Sobolev-type inequalities for a Coulomb-plus-quartic potential in three dimensions

(a) A particle in three dimensions has H = −∇² + V with V = 9r⁴ − 2/r (ħ²/2m = 1). E₀ is its lowest energy. Bound E₀ from below by integrals over the classically allowed region.
(b) As in (a), with V = 9r⁴ − 10/r.

Bounds are rounded outwards (lower ones down, upper ones up), and integrals are rounded up. Gaps and percentages come from the rounded numbers as printed.

(a) The ground state has no node, so work among radial states. Here ∇²ψ = ψ″ + 2ψ′/r, with weight r².

On the line, a well −v binds with energy at most κ², where κ^(2p − 1) = Cₚ∫vᵖ, C₁ = 1/2, C₂ = 3/16 and C₃ = 5/36 (Keller's sharp form of Sobolev's inequality). In the variable ln r, H ≥ μ says that the well r²(μ − V) binds with κ ≤ 1/2. V increases, so for μ = V(R) it is enough that Cₚ∫r^(2p − 1)(μ − V)ᵖ dr over (0, R) is at most (1/2)^(2p − 1).

With r = Rs, μ − V = a(1 − s⁴) + b(1/s − 1), where a = 9R⁴ and b = 2/R. Let Iₚ = ∫r^(2p − 1)(μ − V)ᵖ over (0, R).

I₁ = R²(a/3 + b/2) = 3R⁶ + R. At R = 0.65, with each term rounded up, that is at most 0.2263 + 0.65 = 0.8763, within the allowed 1, so E₀ ≥ 9·0.65⁴ − 2/0.65 > −1.48.

I₂ = R⁴(a²/12 + 11ab/84 + b²/12) = 27R¹²/4 + 33R⁷/14 + R²/3. At R = 0.74, with each term rounded up, that is at most 0.1821 + 0.2865 + 0.1826 = 0.6512, within the allowed 2/3, so E₀ ≥ 9·0.74⁴ − 2/0.74 > −0.004.

I₃ = R⁶(8a³/315 + 68a²b/1365 + ab²/24 + b³/60) = 648R¹⁸/35 + 3672R¹³/455 + 3R⁸/2 + 2R³/15. At R = 0.69, with each term rounded up, that is at most 0.0233 + 0.0649 + 0.0771 + 0.0439 = 0.2092, within the allowed 9/40, so E₀ ≥ 9·0.69⁴ − 2/0.69 > −0.86.

Upper bound. The mean energy of any trial state is at least E₀. The state ψ = e^(−a²r²/2) has ⟨rⁿ⁺²⟩/⟨rⁿ⟩ = (n + 3)/(2a²) and ⟨r⟩ = 2/(√π·a), and kinetic energy 3a²/2. So ⟨H⟩ = 3a²/2 + 135/(4a⁴) − 4a/√π, which has a minimum near a = 2.04, and a = 2 gives E₀ ≤ 6 + 135/64 − 8/√π = 519/64 − 8/√π < 3.60.

So −0.004 ≤ E₀ ≤ 3.60, a gap of 57% of the kinetic energy (6.28). Numerically (uncertified) E₀ ≈ 3.534. On the same scale the lower bounds −1.48, −0.004 and −0.86 miss it by 80%, 56% and 70%, and the upper by 1.1%.

(b) With r = Rs, μ − V = a(1 − s⁴) + b(1/s − 1), where a = 9R⁴ and b = 10/R.

I₁ = R²(a/3 + b/2) = 3R⁶ + 5R. At R = 0.195, with each term rounded up, that is at most 0.0002 + 0.975 = 0.9752, within the allowed 1, so E₀ ≥ 9·0.195⁴ − 10/0.195 > −51.270.

I₂ = R⁴(a²/12 + 11ab/84 + b²/12) = 27R¹²/4 + 165R⁷/14 + 25R²/3. At R = 0.275, with each term rounded up, that is at most 0.0001 + 0.0015 + 0.6303 = 0.6319, within the allowed 2/3, so E₀ ≥ 9·0.275⁴ − 10/0.275 > −36.313.

I₃ = R⁶(8a³/315 + 68a²b/1365 + ab²/24 + b³/60) = 648R¹⁸/35 + 3672R¹³/91 + 75R⁸/2 + 50R³/3. At R = 0.235, with each term rounded up, that is at most 0.0001 + 0.0001 + 0.0004 + 0.2163 = 0.2169, within the allowed 9/40, so E₀ ≥ 9·0.235⁴ − 10/0.235 > −42.526.

Upper bound. The state ψ = e^(−ar) has ⟨rⁿ⁺¹⟩/⟨rⁿ⟩ = (n + 3)/(2a), and kinetic energy a². So ⟨H⟩ = a² + 405/(2a⁴) − 10a, which has a minimum near a = 5.12, and a = 5 gives E₀ ≤ 25 + 81/250 − 50 = −6169/250 = −24.676.

So −36.313 ≤ E₀ ≤ −24.676, a gap of 45% of the kinetic energy (26.0). Numerically (uncertified) E₀ ≈ −24.7173. On the same scale the lower bounds −51.270, −36.313 and −42.526 miss it by 102%, 45% and 68%, and the upper by 0.16%.